Second-order bounds on the dipole moment μ_z of anisole

Anisole, C₇H₈O, has the SMILES COc1ccccc1, whose order numbers its heavy atoms. Its heavy atoms are held planar, with these (x, y, z) in Å and their images under x → −x: C1 (0, 0.23, 2.69), O2 (0, −0.78, 1.70), C3 (0, −0.40, 0.39), C4 (0, 0.92, −0.06), C5 (0, 1.19, −1.43), C6 (0, 0.15, −2.36), C7 (0, −1.17, −1.91), C8 (0, −1.45, −0.55), H on C1 (0.89, 0.87, 2.62), H on C1 (0, −0.28, 3.65). The other hydrogens lie on the outer bisectors, with C–H = 1.09 Å. π means odd in x. Ĥ is the Coulomb Hamiltonian of 8 of its 10 valence π electrons (50 electrons in all are frozen) in 8 orbitals: π₂² π₃² π₄² π₅² of Hartree–Fock (RHF) in 6-31G, and the 4 virtual π combinations closest to the STO-3G space. Its rounded integrals define a finite-basis problem, not the continuum one. Energies are in Eh, with totals counted from E(RHF) = −344.447 Eh. The Fock levels are π₂ −0.525 (19% on C3), π₃ −0.463 (32% on O2), π₄ −0.340, π₅ −0.309 (29% on C6), π₆ 0.232 (32% on C5), π₇ 0.238 (33% on C3), π₈ 0.459 (17% each on C6 and C7) and π₉ 0.643 (51% on H). Percentages are uncertified weights of orbitals on atoms (all H together) and, below, of vectors in excitations i → a of the RHF determinant (only the largest are listed).

ψ is the lowest of 1764 ¹A′ states (in Cs), and A is the dipole moment μ_z, Σqz over all charges q, about the centre of nuclear charge (in D). Operators are projected on these states. Enclose ⟨A⟩ in ψ with a width quadratic in the error of the trial states φ: configuration interaction truncated by excitation rank. A sharp floor under the second level may be used. Bounds are rounded outwards. Widths are taken from the printed bounds; other table entries, intermediate steps and diagnostics use unrounded values.

As exceptions, shares of the width and ratios quoted in the text come from the printed numbers. The bound s on the sine of φ's angle to ψ is rounded up.

The one-electron matrix of A has the rounded eigenvalues −13.1, −10.7, −2.8, −0.2, 2.2, 6.5, 8.8, 11, and the frozen electrons add −3.8. Filling the unrounded ones from either end with 4 pairs gives A₋ = −58 ≤ A ≤ A₊ = 54. The second ¹A′ level (36% π₅ → π₆), rounded down, is β = 0.164. A verified Cholesky factorization of Ĥ − β plus a rank-one term proves that only ψ lies below it (this step needs the whole matrix, and is not timed below). Let E and a be the means in φ, r = (Ĥ − E)φ, σ = ‖r‖ and f = (A − a)φ. By Temple and Eckart, the sine of φ's angle to ψ is at most s = σ/√(σ² + (β − E)²).

For x ⊥ φ, subtracting [Ĥ, |x⟩⟨φ| − |φ⟩⟨x|] from A leaves ⟨A⟩ unchanged since ψ is an eigenstate (the hypervirial theorem). In φ, the mean becomes a′ = a − 2⟨r, x⟩ and the spread ρ = ‖f − Kx‖, where K is Ĥ − E projected off φ. Splitting ψ along and across φ then puts ⟨A⟩ between a′ ∓ 2sρ + s²(A∓ − a′ ∓ 2σ‖x‖), and solving Kx ≈ f removes the term linear in s.

CISDTQ5 has E = −0.0711 and σ = 0.01066, so s = 0.01066/√(0.01066² + 0.2351²) ≈ 0.0453. It has a = 0.305, ‖f‖ = 5.876 and ⟨r, f⟩ = −1.55×10⁻⁵. On f, K has mean 0.43213 and root mean square 0.44355, so the best multiple is x = (0.43213/0.44355²) f = 2.20 f, with ρ = 5.876×√(1 − (0.43213/0.44355)²) ≈ 1.3. With x minimizing ρ among m vectors f, Kf, …:
m | ms | ρ | ‖x‖ | a′ | 2sρ | lower | upper
0 | – | 5.88 | 0 | 0.305 | 0.532 | −0.4 | 1.0
1 | 11 | 1.33 | 12.9 | 0.305 | 0.120 | 0.06 | 0.54
2 | 23 | 0.578 | 13.7 | 0.305 | 0.0523 | 0.13 | 0.47
4 | 40 | 0.143 | 14.0 | 0.305 | 0.0130 | 0.17 | 0.43
8 | 64 | 0.0196 | 14.0 | 0.305 | 0.00177 | 0.18 | 0.42
16 | 100 | 0.000576 | 14.0 | 0.305 | 5.22×10⁻⁵ | 0.18 | 0.42

At m = 4 the bounds are 0.305 − 0.0130 − 0.00205×(58.3 + 0.30) and 0.305 + 0.0130 + 0.00205×(53.7 + 0.30). The two terms in ρ are then 10% of the width, against 76% at m = 0. The last x is 51% π₅ → π₇ and 32% π₄ → π₆, and its largest contributions to a′ − a are −6.3×10⁻⁵ (π₂ π₃ π₄² π₅² → π₆² π₇² π₈²), 2.9×10⁻⁵ (π₃² π₄² π₅² → π₆² π₇² π₈²) and −2.4×10⁻⁵ (π₂ π₃² π₄² π₅ → π₆² π₇² π₈²).

Diagonalization gives 0.30480, from which these errors are counted. Each row uses the first m within 15% of its best width, and the last column divides its width by 0.0569, the distance from RHF's 0.3617 to the uncertified true 0.3048 (A₋ or A₊ marks a bound no better than that):
φ | dimension | σ | s | error of a | of the last a′ | width at m = 0 | m used | lower | upper | relative width
RHF | 1 | 0.239 | 0.825 | 0.057 | −0.020 | 100 | 0 | −52 | 49 | 1800
CISD | 153 | 0.0802 | 0.329 | 0.020 | −0.00015 | 21 | 2 | −7 | 7 | 250
CISDT | 569 | 0.0735 | 0.303 | 0.0081 | 0.00059 | 18 | 2 | −6 | 6 | 210
CISDTQ | 1195 | 0.0116 | 0.0492 | 0.00054 | 5.8×10⁻⁶ | 1.6 | 4 | 0.14 | 0.45 | 5.4
CISDTQ5 | 1611 | 0.0107 | 0.0453 | 0.00014 | 1.6×10⁻⁵ | 1.4 | 4 | 0.17 | 0.43 | 4.6
CISDTQ56 | 1747 | 0.000635 | 0.00270 | 1.7×10⁻⁶ | 4.8×10⁻⁸ | 0.065 | 16 | 0.30436 | 0.30520 | 0.015

For RHF the commutator gains less than 15%. From CISD to CISDTQ56, s falls 120-fold, the plain width 320-fold and the corrected one 17000-fold. The RHF value, 0.361685, is first excluded by CISDTQ56, and that proves that correlation in this space lowers ⟨A⟩ by 0.05648 to 0.05733 D. ⟨A⟩ is positive, as CISDTQ is the first to prove. Of the uncertified shift, −0.057, changes of occupation (chiefly π₄ −0.080, π₅ −0.077, π₆ +0.084, π₇ +0.079 and π₈ +0.033) supply 0.324. The other −0.381 is off-diagonal, A_pq times the density matrix, with its largest terms from π₂–π₃ (2×7.20×(−0.0139) ≈ −0.20), π₃–π₅ (2×5.65×(−0.0155) ≈ −0.18) and π₅–π₇ (2×3.61×(−0.0136) ≈ −0.098).

Changing C1–O2 from 1.41 Å (moving its two sides rigidly), with new orbitals, CISDTQ56 gives:
C1–O2 | RHF | range | s | m | ρ | a′ | lower | upper
1.20 Å | −0.515 | [−57, 53] | 0.0034 | 16 | 0.00045 | −0.5591 | −0.5598 | −0.5585
1.60 Å | 1.006 | [−59, 54] | 0.0021 | 16 | 0.00029 | 0.94204 | 0.94179 | 0.94226
1.70 Å | 1.337 | [−59, 53] | 0.0016 | 16 | 0.00014 | 1.26747 | 1.26732 | 1.26761

So ⟨A⟩ rises at each step from 1.20 Å to 1.70 Å, and it has opposite signs at 1.20 Å and 1.41 Å.